The equation of state of the spinless t–V model on the ladder with decorated rungs

Spinless fermions move on an infinite one-dimensional lattice with sites A, B and C in each cell. Each cell's bonds, with the far end's cell offset in brackets, are of two types:
  α (legs): A–A(1), C–C(1)
  β (rungs): A–B, B–C
Coordination numbers are 3 for A and C, and 2 for B.

  H = Σ_bonds [−t T_ij + V n_i n_j],

with T_ij = c†_i c_j + h.c. and n_i = c†_i c_i. Here t = 1 and V = −0.5. Let e(n) be the ground-state energy per site at n fermions per site. What do bounds on it prove about the chemical potential, the charge gap at n = 2/3 and phase separation?

Bounds are rounded outwards (lower ones down, upper ones up), the lines' intercepts down, trial values Φ up and the exact e(1) in the safe direction. Percentages come from the printed numbers.

Lower bounds come from Anderson's argument. In a symmetry-averaged state equivalent terms have equal means, so one cell of H − μ Σ n_i has the same mean as any cluster operator h with the same total coefficient for each type of term. That mean is at least the lowest level of h over all particle numbers. The equivalent sites are A ~ C. The coefficients are optimized on the sites A0 A1 B1 A2 B2 A3, and then on A0 B0 C0 A1 B1 C1 A2 B2 C2 A3 B3 C3 A4, in 3 s a point. Sites are named by position, so B1 is site B of cell 1. Upper bounds are from matrix-product states of bond dimension up to 56. The gap between the two is given relative to the energy that the upper bound gains over uncorrelated sites, filled at random.

At n = 2/3, with sites numbered from 1 as listed, the coefficients on six sites, at μ = 0.01, round to
  h = −0.88(T_12 + T_46)/2 − 1.12 T_24 − 2(T_23 + T_45)/2 − 0.88(n_1 n_2 + n_4 n_6)/2 − 0.12 n_2 n_4 − (n_2 n_3 + n_4 n_5)/2 + 0.6(n_1 + n_6)/2 − 0.62(n_2 + n_4)/2 − 0.01(n_3 + n_5)/2.
With 0, 1, 2, … fermions the lowest levels are about 0.00, −2.01, −2.84, −2.917, −2.937, −2.79, −2.03. The proved minimum gives e ≥ [−2.9367 + 0.01 × 2]/3 ≥ −0.9723.

The table's other lower bounds, including all those on 13 sites, come from separate certificates that are not shown. Unless stated otherwise, what follows uses the better lower bound in each row. Each certificate holds at every density, as a line of slope μ below e(n).
n | lower bound, 6 sites | lower bound, 13 sites | upper bound | uncorrelated sites | gap | the better bound's line
1/9 | −0.3036 | −0.2849 | −0.2763 | −0.0082 | 3.2% | −0.0498 − 2.116n
1/6 | −0.4554 | −0.4007 | −0.3888 | −0.0185 | 3.2% | −0.0561 − 2.068n
1/3 | −0.7602 | −0.6858 | −0.6634 | −0.0741 | 3.8% | −0.2222 − 1.391n
1/2 | −0.9198 | −0.8744 | −0.8574 | −0.1667 | 2.5% | −0.5314 − 0.686n
2/3 | −0.9723 | −0.8984 | −0.8758 | −0.2963 | 3.9% | −0.9358 + 0.056n
7/9 | −0.9261 | −0.8696 | −0.8510 | −0.4033 | 4.2% | −1.2313 + 0.465n
5/6 | −0.8918 | −0.8366 | −0.8250 | −0.4630 | 3.2% | −1.3541 + 0.621n
Exactly, e(0) = 0 and e(1) = −2/3.

Since e is convex, its slopes on either side of n lie between those of any chords to a lower and a higher density. The best chords give:
  n = 1/9: μ ≥ (−0.2849 − 0)/(1/9) ≥ −2.57 and μ ≤ (−0.3888 + 0.2849)/(1/18) ≤ −1.87
  n = 1/6: μ ≥ (−0.4007 + 0.2763)/(1/18) ≥ −2.24 and μ ≤ (−0.6634 + 0.4007)/(1/6) ≤ −1.57
  n = 1/3: μ ≥ (−0.6858 + 0.3888)/(1/6) ≥ −1.79 and μ ≤ (−0.8574 + 0.6858)/(1/6) ≤ −1.02
  n = 1/2: μ ≥ (−0.8744 + 0.6634)/(1/6) ≥ −1.27 and μ ≤ (−0.8758 + 0.8744)/(1/6) ≤ 0.00
  n = 2/3: μ ≥ (−0.8984 + 0.8574)/(1/6) ≥ −0.25 and μ ≤ (−0.8510 + 0.8984)/(1/9) ≤ 0.43
  n = 7/9: μ ≥ (−0.8696 + 0.8758)/(1/9) ≥ 0.05 and μ ≤ (−0.8250 + 0.8696)/(1/18) ≤ 0.81
  n = 5/6: μ ≥ (−0.8366 + 0.8510)/(1/18) ≥ 0.25 and μ ≤ (−0.6666 + 0.8366)/(1/6) ≤ 1.02
The charge gap at n = 2/3, the jump of the slope, is at most 0.43 + 0.25 = 0.68. Chords cannot show that it is positive.

If two densities coexist, e is linear between them. That rules out these pairs, and any that enclose them:
  0 and 1/6: mixed with weights 1/3 and 2/3, they have energy at least −0.2672, but e(1/9) ≤ −0.2763;
  1/9 and 1/3: mixed with weights 3/4 and 1/4, they have energy at least −0.3852, but e(1/6) ≤ −0.3888;
  1/6 and 1/2: mixed with weights 1/2 and 1/2, they have energy at least −0.6376, but e(1/3) ≤ −0.6634;
  1/3 and 2/3: mixed with weights 1/2 and 1/2, they have energy at least −0.7921, but e(1/2) ≤ −0.8574;
  1/2 and 7/9: mixed with weights 2/5 and 3/5, they have energy at least −0.8716, but e(2/3) ≤ −0.8758;
  7/9 and 1: mixed with weights 3/4 and 1/4, they have energy at least −0.8189, but e(5/6) ≤ −0.8250.

At a given μ the density minimizes e − μn. A line a + sn and a trial value Φ of e − μn then require a + (s − μ)n ≤ Φ.
  At μ = −1.6 the state with n = 1/3 reaches −0.1300, so n ≥ (−0.1300 + 0.0561)/(−2.068 + 1.6) ≥ 0.15 and n ≤ (−0.1300 + 0.5314)/(−0.686 + 1.6) ≤ 0.44.
  At μ = −1 the state with n = 1/2 reaches −0.3574, so n ≥ (−0.3574 + 0.2222)/(−1.391 + 1) ≥ 0.34 and n ≤ (−0.3574 + 0.9358)/(0.056 + 1) ≤ 0.55.
  At μ = −0.5 the state with n = 1/2 reaches −0.6074, so n ≥ (−0.6074 + 0.2222)/(−1.391 + 0.5) ≥ 0.43 and n ≤ (−0.6074 + 0.9358)/(0.056 + 0.5) ≤ 0.60.
  At μ = 0.1 the state with n = 2/3 reaches −0.9424, so n ≥ (−0.9424 + 0.5314)/(−0.686 − 0.1) ≥ 0.52 and n ≤ (−0.9424 + 1.3541)/(0.621 − 0.1) ≤ 0.80.